H₄³⁺ as a trapezoid, lowest π state: a lower bound from the local energy of a combination of Slater functions

An electron moves around these fixed nuclei, with positions (x, y, z) in bohr:
  1: charge 1 at (−0.79, 0.9, 0)
  2: charge 1 at (−0.79, −0.9, 0)
  3: charge 1 at (0.78, 1.8, 0)
  4: charge 1 at (0.78, −1.8, 0)
E is the lowest level that is odd in z. In atomic units, without the constant repulsion between the nuclei, H = −∇²/2 + V, where V is the sum over the nuclei of −(charge)/(distance from the nucleus). The lowest such state is χ = z times a positive function, as it has no nodes beyond those that its symmetry forces. Since ∇²χ = 0, ∇²(χf) = χΔf, where Δf = ∇²f + 2∇χ·∇f/χ.
A variational calculation with many Gaussians gives E ≈ −1.1285 (computed). The task is to prove a lower bound without a basis set.

Terms that are alike share a coefficient, and are written as sums:
  Σ is over all the nuclei
  Σ_A is over nuclei 1 and 2
  Σ_B is over nuclei 3 and 4
  Σ_K is over the pair (1, 2), 1.8 apart
  Σ_L is over the pairs (1, 3) and (2, 4), 1.8 apart
  Σ_M is over the pair (3, 4), 3.6 apart
Inside a sum, a is the electron's distance from the first nucleus and b from the second. So |∇a| = 1 and Δa = 4/a, and c = ∇a·∇b is the cosine of the angle between the directions to the two nuclei. Also r² = x² + y² + z².

For a positive function P, which may have cusps but no kink across a surface, the local energy of φ = χP is
  W = Hφ/φ = V − ΔP/(2P).
For any state ψ of this symmetry, integration by parts gives ⟨ψ|H − W|ψ⟩ = ∫|∇ψ − ψ∇φ/φ|²/2 ≥ 0, so E ≥ inf W (Barta's inequality). If P is a linear combination of fixed functions, W ≥ a given bound is one linear constraint on the coefficients for each point, so the best bound comes from linear programs, and needs no integrals. Only a few constraints are active. Adding a multiple of f to P changes W at the rate ((V − W)f − Δf/2)/P. The sum of these rates, weighted by the active constraints' Lagrange multipliers, is the rate at which the best bound starts to change, so it gives the coefficient's sign. The exception is an f that outgrows P far away, as a negative coefficient would then make P negative. Limits are for ε → 0⁺. Where W diverges, the constraint is that its leading coefficient is not negative, and the rates are those of that coefficient. The rates use the printed coefficients. Multipliers and optimized values are only computed. The multipliers add up to 1, apart from those where W diverges, and negligible ones are left out. “Proved” means that P > 0 and W ≥ the bound were verified for all configurations by interval arithmetic on boxes, with 1/r as a coordinate far away, and with each pole bounded through its coefficient. Proved bounds are rounded down, and the gaps and their percentages come from the bounds and E as printed.

Far away, W tends to −k²/2 if P falls off as exp(−kr), so the bound can only approach E if k ≤ √(−2E) ≈ 1.50. Start with equal orbitals on all the nuclei, P = Σ(exp(−1.2a)). At a nucleus, W has a pole with coefficient 2.4/P minus the charge. For one nucleus of each kind:
  nucleus 1: P ≈ 1.253, coefficient 0.915
  nucleus 3: P ≈ 1.151, coefficient 1.085
No pole is negative, and E ≥ −1.67 is proved, which leaves a gap of 0.54 to the computed E. W is lowest at (0.3, 0, 0), 1.4 from nuclei 1 and 2, which is constraint (1).

Each new term comes from a scan of simple ones, with exponents and constants sized from the variational calculation. Every candidate in turn is added, with all the coefficients roughly optimized, and is set aside if that fails or makes them very large. One of the rest is picked by how close its bound comes to the computed E, with a penalty for a long formula. The other candidates shown are sampled afterwards, favouring those that gain, but leaving out any that beat it or nearly tie. Pairs of the candidates shown are tried too, though some may be skipped. A pair is kept only if it looks clearly better than those tried that include the term picked and have no tiny coefficient. The search also tries dropping a term that it added earlier. These tries are reported only when they are adopted.

Round 1. About 100 candidates are tried for a term βf, including these:
  f = Σ_L((b − a) exp(−1.2b)), Δf = Σ_L((−4/a + 4/b − 7.2 + 4.8a/b − 1.44a + 1.44b + 2.4c) exp(−1.2b)).
  f = exp(−2√(3 + r²)), Δf = (4r²/(3 + r²) + 2r²/((3 + r²)√(3 + r²)) − 10/√(3 + r²)) exp(−2√(3 + r²)).
  f = Σ_L(exp(−0.96a − 0.24b)), Δf = Σ_L((−3.84/a − 0.96/b + 0.0576(17 + 8c)) exp(−0.96a − 0.24b)).
  f = Σ_A(a² exp(−2a)), Δf = Σ_A((10 − 16a + 4a²) exp(−2a)).
  f = Σ_L(exp(−0.6a − 0.6b)/(a + b)), Δf = Σ_L((−2.4/(a(a + b)) − 2.4/(b(a + b)) + 0.72(1 + c)/(a + b) − 4/(a(a + b)²) − 4/(b(a + b)²) + 2.4(1 + c)/(a + b)² + 4(1 + c)/(a + b)³) exp(−0.6a − 0.6b)).
  f = Σ_M((a − b)² exp(−0.6a − 0.6b)), Δf = Σ_M((8(a − b)/a − 2.4(a − b)²/a − 8(a − b)/b − 2.4(a − b)²/b + 4(1 − c) + 0.72(1 + c)(a − b)²) exp(−0.6a − 0.6b)).
  f = Σ_M(exp(−2a − 2b)), Δf = Σ_M((−8/a − 8/b + 8 + 8c) exp(−2a − 2b)).
With all the coefficients optimized again:
  f | rate at (1) | best β | bound
  Σ_L((b − a) exp(−1.2b)) | 0.34 | 0.28 | −1.57
  exp(−2√(3 + r²)) | 0.099 | 12 | −1.27
  Σ_L(exp(−0.96a − 0.24b)) | 0.12 | 11 | −1.51
  Σ_A(a² exp(−2a)) | 0.13 | 0.63 | −1.60
  Σ_L(exp(−0.6a − 0.6b)/(a + b)) | 0.020 | 6.7 | −1.60
  Σ_M((a − b)² exp(−0.6a − 0.6b)) | −0.69 | −0.32 | −1.47
  Σ_M(exp(−2a − 2b)) | 0.0029 | 350 | −1.52
Keep exp(−2√(3 + r²)), so that P = Σ(exp(−1.2a)) + β exp(−2√(3 + r²)).
With β = 13, E ≥ −1.273 is proved, which leaves a gap of 0.14.
At the optimum, the active constraint is:
  (1) (0.09, 1.14, 0), 0.91 from nucleus 1: multiplier 1

Round 2. About 100 candidates are tried for a term γf, including these:
  f = Σ_L(exp(−0.6a − 0.6b)), Δf = Σ_L((−2.4/a − 2.4/b + 0.72(1 + c)) exp(−0.6a − 0.6b)).
  f = Σ_L(exp(−0.24a − 0.96b)), Δf = Σ_L((−0.96/a − 3.84/b + 0.0576(17 + 8c)) exp(−0.24a − 0.96b)).
  f = Σ_L((b − a) exp(−1.2b)).
  f = Σ_B(a³ exp(−1.2a)), Δf = Σ_B((18a − 12a² + 1.44a³) exp(−1.2a)). It outgrows P far away, so on its own it needs γ ≥ 0.
  f = Σ_B(a exp(−1.2a)), Δf = Σ_B((4/a − 7.2 + 1.44a) exp(−1.2a)). It outgrows P far away, so on its own it needs γ ≥ 0.
  f = Σ_M(b exp(−1.2a) + a exp(−1.2b)), Δf = Σ_M((4/b − 4.8b/a + 1.44b − 2.4c) exp(−1.2a) + (4/a − 4.8a/b + 1.44a − 2.4c) exp(−1.2b)). It outgrows P far away, so on its own it needs γ ≥ 0.
With all the coefficients optimized again:
  f | rate at (1) | best γ | bound
  Σ_L(exp(−0.6a − 0.6b)) | 0.24 | 0.22 | −1.255
  Σ_L(exp(−0.24a − 0.96b)) | 0.15 | 0.23 | −1.258
  Σ_L((b − a) exp(−1.2b)) | 0.76 | 0.15 | −1.248
  Σ_B(a³ exp(−1.2a)) | −2.8 | no gain (meaning under about 1% of what is left to gain)
  Σ_B(a exp(−1.2a)) | −0.37 | no gain
  Σ_M(b exp(−1.2a) + a exp(−1.2b)) | −0.40 | no gain
Some of their pairs, including the one that looked best, as γf + δg:
  f | g | best γ, δ | bound
  Σ_B(a³ exp(−1.2a)) | Σ_M(b exp(−1.2a) + a exp(−1.2b)) | 0.0027, −0.14 | −1.234
  Σ_L(exp(−0.24a − 0.96b)) | Σ_L((b − a) exp(−1.2b)) | 0.036, 0.15 | −1.247
  Σ_L((b − a) exp(−1.2b)) | Σ_B(a³ exp(−1.2a)) | 0.089, 0.0052 | −1.245
  Σ_L(exp(−0.24a − 0.96b)) | Σ_B(a exp(−1.2a)) | 0.19, 0.0090 | −1.257
Keep Σ_B(a³ exp(−1.2a)) and Σ_M(b exp(−1.2a) + a exp(−1.2b)), so that P = Σ(exp(−1.2a)) + β exp(−2√(3 + r²)) + γ Σ_B(a³ exp(−1.2a)) + δ Σ_M(b exp(−1.2a) + a exp(−1.2b)).
With δ = −0.13, γ = 0.002 and β = 9, E ≥ −1.236 is proved, which leaves a gap of 0.11.

Round 3. So far k = 1.2. Try other values in P = Σ(exp(−ka)) + β exp(−2√(3 + r²)) + γ Σ_B(a³ exp(−ka)) + δ Σ_M(b exp(−ka) + a exp(−kb)), optimizing the coefficients for each:
  k = 1: −1.426
  k = 1.2: −1.234
  k = 1.3: −1.258
  k = 1.4: −1.283
  k = 1.5: −1.302
So k stays at 1.2.

Round 4. About 100 candidates are tried for a term ηf, including these:
  f = Σ_K((a + b) exp(−0.6a − 0.6b)), Δf = Σ_K((4/a − 2.4(a + b)/a + 4/b − 2.4(a + b)/b − 2.4(1 + c) + 0.72(1 + c)(a + b)) exp(−0.6a − 0.6b)).
  f = Σ_L((b − a) exp(−1.2b)).
  f = x exp(−1.2√(3 + r²))/(3 + r²), Δf = (−8.4x/((3 + r²)√(3 + r²)) − 14x/(3 + r²)² + 1.44r²x/(3 + r²)² + 6r²x/((3 + r²)²√(3 + r²)) + 8r²x/(3 + r²)³) exp(−1.2√(3 + r²)).
  f = Σ_B(exp(−1.2a)), Δf = Σ_B((1.44 − 4.8/a) exp(−1.2a)).
  f = x² exp(−1.2√(10 + r²))/(10 + r²), Δf = (2/(10 + r²) − 10.8x²/((10 + r²)√(10 + r²)) − 18x²/(10 + r²)² + 1.44r²x²/(10 + r²)² + 6r²x²/((10 + r²)²√(10 + r²)) + 8r²x²/(10 + r²)³) exp(−1.2√(10 + r²)).
  f = Σ_L(exp(−1.2a)/(2 + b)), Δf = Σ_L((−4.8/(a(2 + b)) + 1.44/(2 + b) − 4/(b(2 + b)²) + 2.4c/(2 + b)² + 2/(2 + b)³) exp(−1.2a)).
  f = Σ_B(a² exp(−4a)), Δf = Σ_B((10 − 32a + 16a²) exp(−4a)).
With all the coefficients optimized again:
  f | best η | bound
  Σ_K((a + b) exp(−0.6a − 0.6b)) | no gain
  Σ_L((b − a) exp(−1.2b)) | 0.11 | −1.223
  x exp(−1.2√(3 + r²))/(3 + r²) | 0.56 | −1.233
  Σ_B(exp(−1.2a)) | 0.33 | −1.229
  x² exp(−1.2√(10 + r²))/(10 + r²) | −2.6 | −1.228
  Σ_L(exp(−1.2a)/(2 + b)) | 0.15 | −1.232
  Σ_B(a² exp(−4a)) | 0.19 | −1.232
Keep Σ_L((b − a) exp(−1.2b)), so that P = Σ(exp(−1.2a)) + β exp(−2√(3 + r²)) + γ Σ_B(a³ exp(−1.2a)) + δ Σ_M(b exp(−1.2a) + a exp(−1.2b)) + η Σ_L((b − a) exp(−1.2b)).
With η = 0.1, δ = −0.1, γ = 0.008 and β = 15, E ≥ −1.224 is proved, which leaves a gap of 0.096.

Round 5. About 100 candidates are tried for a term ζf, including these:
  f = z² exp(−2√(10 + r²)), Δf = (6 + 4r²z²/(10 + r²) + 2r²z²/((10 + r²)√(10 + r²)) − 18z²/√(10 + r²)) exp(−2√(10 + r²)).
  f = Σ_M(exp(−0.6a − 0.6b)), Δf = Σ_M((−2.4/a − 2.4/b + 0.72(1 + c)) exp(−0.6a − 0.6b)).
  f = Σ_L((a − b)² exp(−0.6a − 0.6b)), Δf = Σ_L((8(a − b)/a − 2.4(a − b)²/a − 8(a − b)/b − 2.4(a − b)²/b + 4(1 − c) + 0.72(1 + c)(a − b)²) exp(−0.6a − 0.6b)).
  f = Σ_L((a + b)² exp(−0.6a − 0.6b)), Δf = Σ_L((8(a + b)/a − 2.4(a + b)²/a + 8(a + b)/b − 2.4(a + b)²/b + 4(1 + c) − 4.8(1 + c)(a + b) + 0.72(1 + c)(a + b)²) exp(−0.6a − 0.6b)).
  f = y² exp(−2√(10 + r²)), Δf = (2 + 4r²y²/(10 + r²) + 2r²y²/((10 + r²)√(10 + r²)) − 18y²/√(10 + r²)) exp(−2√(10 + r²)).
  f = Σ_A(exp(−1.2a)), Δf = Σ_A((1.44 − 4.8/a) exp(−1.2a)).
With all the coefficients optimized again:
  f | best ζ | bound
  z² exp(−2√(10 + r²)) | 2.6 | −1.210
  Σ_M(exp(−0.6a − 0.6b)) | 0.43 | −1.219
  Σ_L((a − b)² exp(−0.6a − 0.6b)) | no gain
  Σ_L((a + b)² exp(−0.6a − 0.6b)) | 0.0055 | −1.217
  y² exp(−2√(10 + r²)) | −8.4 | −1.215
  Σ_A(exp(−1.2a)) | no gain
Keep z² exp(−2√(10 + r²)), so that P = Σ(exp(−1.2a)) + β exp(−2√(3 + r²)) + γ Σ_B(a³ exp(−1.2a)) + δ Σ_M(b exp(−1.2a) + a exp(−1.2b)) + η Σ_L((b − a) exp(−1.2b)) + ζz² exp(−2√(10 + r²)).
With ζ = 3, η = 0.07, δ = −0.11, γ = 0.0012 and β = 12, E ≥ −1.213 is proved, which leaves a gap of 0.085.
At the optimum, the active constraints are:
  (1) (0.27, 1.13, 1.85), 2.0 from nucleus 3: multiplier 0.51
  (2) (−1.1, 0, 0), 0.95 from nuclei 1 and 2: multiplier 0.37
  (3) (1.65, 0, 1.89), 2.8 from nuclei 3 and 4: multiplier 0.09
  (4) (2.2, 4.7, 0), 3.2 from nucleus 3: multiplier 0.03

Round 6. About 100 candidates are tried for a term κf, including these:
  f = x² exp(−1.2√(3 + r²))/(3 + r²), Δf = (2/(3 + r²) − 10.8x²/((3 + r²)√(3 + r²)) − 18x²/(3 + r²)² + 1.44r²x²/(3 + r²)² + 6r²x²/((3 + r²)²√(3 + r²)) + 8r²x²/(3 + r²)³) exp(−1.2√(3 + r²)).
  f = Σ_A(exp(−4a)), Δf = Σ_A((16 − 16/a) exp(−4a)).
  f = Σ_K((a² − b²) exp(−2a) + (b² − a²) exp(−2b)), Δf = Σ_K((−16a + 8b²/a + 4a² − 4b² + 8bc) exp(−2a) + (8a²/b − 16b − 4a² + 8ac + 4b²) exp(−2b)).
  f = Σ_K(b² exp(−1.2a) + a² exp(−1.2b)), Δf = Σ_K((10 − 4.8b²/a + 1.44b² − 4.8bc) exp(−1.2a) + (10 − 4.8a²/b + 1.44a² − 4.8ac) exp(−1.2b)).
  f = Σ_B(a² exp(−1.2a)), Δf = Σ_B((10 − 9.6a + 1.44a²) exp(−1.2a)).
  f = z² exp(−2√(3 + r²)), Δf = (6 + 4r²z²/(3 + r²) + 2r²z²/((3 + r²)√(3 + r²)) − 18z²/√(3 + r²)) exp(−2√(3 + r²)).
  f = Σ_L(exp(−0.24a − 0.96b)).
With all the coefficients optimized again:
  f | rates at (1), (2), (3), (4) | weighted sum | best κ | bound
  x² exp(−1.2√(3 + r²))/(3 + r²) | −0.018, 0.037, 0.048, 0.0058 | 0.0090 | 0.61 | −1.208
  Σ_A(exp(−4a)) | −0.0041, −0.061, −0.00024, −0.0000029 | −0.025 | −0.15 | −1.207
  Σ_K((a² − b²) exp(−2a) + (b² − a²) exp(−2b)) | 0.090, 2.2, 0.053, 0.055 | 0.87 | 0.049 | −1.204
  Σ_K(b² exp(−1.2a) + a² exp(−1.2b)) | −0.0039, −4.7, 0.11, 6.6 | −1.5 | −0.010 | −1.207
  Σ_B(a² exp(−1.2a)) | −0.015, −0.83, 1.0, 18 | 0.32 | 0.0059 | −1.209
  z² exp(−2√(3 + r²)) | 0.0309, −0.0544, 0.0256, −0.00652 | −0.0023 | no gain
  Σ_L(exp(−0.24a − 0.96b)) | 0.035, −0.16, 0.013, 0.64 | −0.021 | no gain
Keep Σ_K((a² − b²) exp(−2a) + (b² − a²) exp(−2b)), so that P = Σ(exp(−1.2a)) + β exp(−2√(3 + r²)) + γ Σ_B(a³ exp(−1.2a)) + δ Σ_M(b exp(−1.2a) + a exp(−1.2b)) + η Σ_L((b − a) exp(−1.2b)) + ζz² exp(−2√(10 + r²)) + κ Σ_K((a² − b²) exp(−2a) + (b² − a²) exp(−2b)).
With κ = 0.05, ζ = 3, η = 0.1, δ = −0.1, γ = 0.0008 and β = 9, E ≥ −1.206 is proved, which leaves a gap of 0.078.

Round 7. About 90 candidates are tried for a term νf, including these:
  f = exp(−2√(10 + r²)), Δf = (4r²/(10 + r²) + 2r²/((10 + r²)√(10 + r²)) − 10/√(10 + r²)) exp(−2√(10 + r²)).
  f = Σ_M((a − b) exp(−1.2a) + (b − a) exp(−1.2b)), Δf = Σ_M((4/a − 4/b − 7.2 + 4.8b/a + 1.44a − 1.44b + 2.4c) exp(−1.2a) + (−4/a + 4/b − 7.2 + 4.8a/b − 1.44a + 1.44b + 2.4c) exp(−1.2b)).
  f = Σ_L(exp(−a − b)), Δf = Σ_L((−4/a − 4/b + 2 + 2c) exp(−a − b)).
  f = Σ_L(exp(−1.2a − 0.6b)), Δf = Σ_L((−4.8/a − 2.4/b + 1.8 + 1.44c) exp(−1.2a − 0.6b)).
  f = Σ_B(exp(−1.2a)).
  f = Σ_K(exp(−0.6a − 1.2b) + exp(−1.2a − 0.6b)), Δf = Σ_K((−2.4/a − 4.8/b + 1.8 + 1.44c) exp(−0.6a − 1.2b) + (−4.8/a − 2.4/b + 1.8 + 1.44c) exp(−1.2a − 0.6b)).
With all the coefficients optimized again:
  f | best ν | bound
  exp(−2√(10 + r²)) | 65 | −1.179
  Σ_M((a − b) exp(−1.2a) + (b − a) exp(−1.2b)) | 0.043 | −1.195
  Σ_L(exp(−a − b)) | no gain
  Σ_L(exp(−1.2a − 0.6b)) | no gain
  Σ_B(exp(−1.2a)) | 0.31 | −1.195
  Σ_K(exp(−0.6a − 1.2b) + exp(−1.2a − 0.6b)) | −0.13 | −1.201
Keep exp(−2√(10 + r²)), so that P = Σ(exp(−1.2a)) + β exp(−2√(3 + r²)) + γ Σ_B(a³ exp(−1.2a)) + δ Σ_M(b exp(−1.2a) + a exp(−1.2b)) + η Σ_L((b − a) exp(−1.2b)) + ζz² exp(−2√(10 + r²)) + κ Σ_K((a² − b²) exp(−2a) + (b² − a²) exp(−2b)) + ν exp(−2√(10 + r²)).
With ν = 70, κ = 0.05, ζ = 0.3, η = 0.19, δ = −0.06, γ = 0.0002 and β = 7.3, E ≥ −1.181 is proved, which leaves a gap of 0.053.

In all, P = Σ(exp(−1.2a)) + 7.3 exp(−2√(3 + r²)) + 0.0002 Σ_B(a³ exp(−1.2a)) − 0.06 Σ_M(b exp(−1.2a) + a exp(−1.2b)) + 0.19 Σ_L((b − a) exp(−1.2b)) + 0.3z² exp(−2√(10 + r²)) + 0.05 Σ_K((a² − b²) exp(−2a) + (b² − a²) exp(−2b)) + 70 exp(−2√(10 + r²))
gives E ≥ −1.181. The gap is 4.7% of the binding energy, −E.